Hydrogen in a spherical cavity with a harmonic potential and a Robin wall: Temple and Lehmann bounds

In atomic units, H = −½∇² − 1/r + 0.03125r² acts in the 3D continuum region r < 2, with ∂ψ/∂r = ½ψ at r = 2. Enclose E, the lowest level with ℓ = 1. Levels are counted within that sector.

Bounds, including intermediate ones, are rounded outwards (lower ones down, upper ones up). Gaps and percentages come from the printed numbers.

If E < ρ ≤ E₂, the second level, then (H − E)(H − ρ) ≥ 0. That gives Temple's E ≥ ⟨H⟩ − variance/(ρ − ⟨H⟩) whenever ⟨H⟩ < ρ. A polynomial with one node whose local energy Hψ/ψ is proved to exceed 3.1 shows that E₂ does too. Take ρ = 3.1.

Put r = 2x and write the radial function as r f(x). On 0 < x < 1,
  Hf = [−x f″ − 4f′ − (4 − x³)f]/(8x).
The measure is x⁴ dx, and f needs f′(1) = 0. The first three basis functions are
  f₁ = 1,  Hf₁ = −(1/2)/x + (1/8)x²
  f₂ = 2x − x²,  Hf₂ = −1/x + 1/4 + ½x + (1/4)x³ − (1/8)x⁴
  f₃ = 3x² − 2x³,  Hf₃ = −15/4 + 3x + x² + (3/8)x⁴ − (1/4)x⁵
i, j | ⟨fᵢ, fⱼ⟩ | ⟨fᵢ, Hfⱼ⟩ | ⟨Hfᵢ, Hfⱼ⟩
1, 1 | 1/5 | −3/28 | 37/576
1, 2 | 4/21 | −143/1440 | 1013/14784
2, 2 | 23/126 | −4903/55440 | 26801/320320
1, 3 | 5/28 | −19/210 | 15817/221760
2, 3 | 31/180 | −4267/55440 | 139511/1441440
3, 3 | 9/55 | −14953/240240 | 74747/576576

Alone, f₁ has ⟨H⟩ = −15/28 ≈ −0.535714 and variance 0.034191. Subtracting 0.034191/3.6357 ≈ 0.009404 gives E ≥ −0.54512.
The 2×2 secular equation 253440ε² − 654144ε − 431531 = 0 has roots −0.54472 and 3.1258 (rounded up), so E ≤ −0.54472. Lehmann's vector, which maximizes the Temple bound, is near
  f = 7f₁ − 3f₂ = 7 − 6x + 3x²,
  Hf = −(1/2)/x − 3/4 − (3/2)x + (7/8)x² − (3/4)x³ + (3/8)x⁴,
with ⟨H⟩ = −8663/15906 ≈ −0.544637 and variance 4.356e-4. Subtracting 4.356e-4/3.645 ≈ 0.000120 gives E ≥ −0.544757.
The 3×3 secular equation ε³ − 11.94647ε² + 22.45263ε + 15.93725 ≈ 0 has roots −0.54473, 3.1231 and 9.3682 (rounded up), so E ≤ −0.54473. Lehmann's vector is near
  f = 34f₁ − 17f₂ + f₃ = 34 − 34x + 20x² − 2x³,
  Hf = −8 − (11/2)x + (21/4)x² − (17/4)x³ + (5/2)x⁴ − (1/4)x⁵,
with ⟨H⟩ ≈ −0.5442793 and variance 0.0016657. Subtracting 0.0016657/3.6443 ≈ 0.0004571 gives E ≥ −0.544737.

More polynomials close the gap, which is given relative to Δ = E₂ − E ≈ 3.65:
functions | Ritz upper | Temple with Ritz's vector | Lehmann lower | gap/Δ | seconds
1 | −0.5357 | −0.5452 | −0.5452 | 0.0026 | 0.002
2 | −0.544725 | −0.544762 | −0.544757 | 8.8e-6 | 0.003
3 | −0.5447329 | −0.5447468 | −0.5447361 | 8.8e-7 | 0.004
4 | −0.544735242 | −0.544735256 | −0.544735255 | 3.6e-9 | 0.004

At ρ = 3.1, raising the lower bound from −0.5447361 to −0.544735255 closes 26% of the 3-function gap.

Local-energy bounds on the lowest level at four values of ℓ:
ℓ | lower | upper
0 | −1.1086 | −1.1085
1 | −0.5448 | −0.5447
2 | 0.2707 | 0.2708
3 | 1.3749 | 1.3751
So E lies above the lowest level of ℓ = 0, and below every level of ℓ = 2 and 3.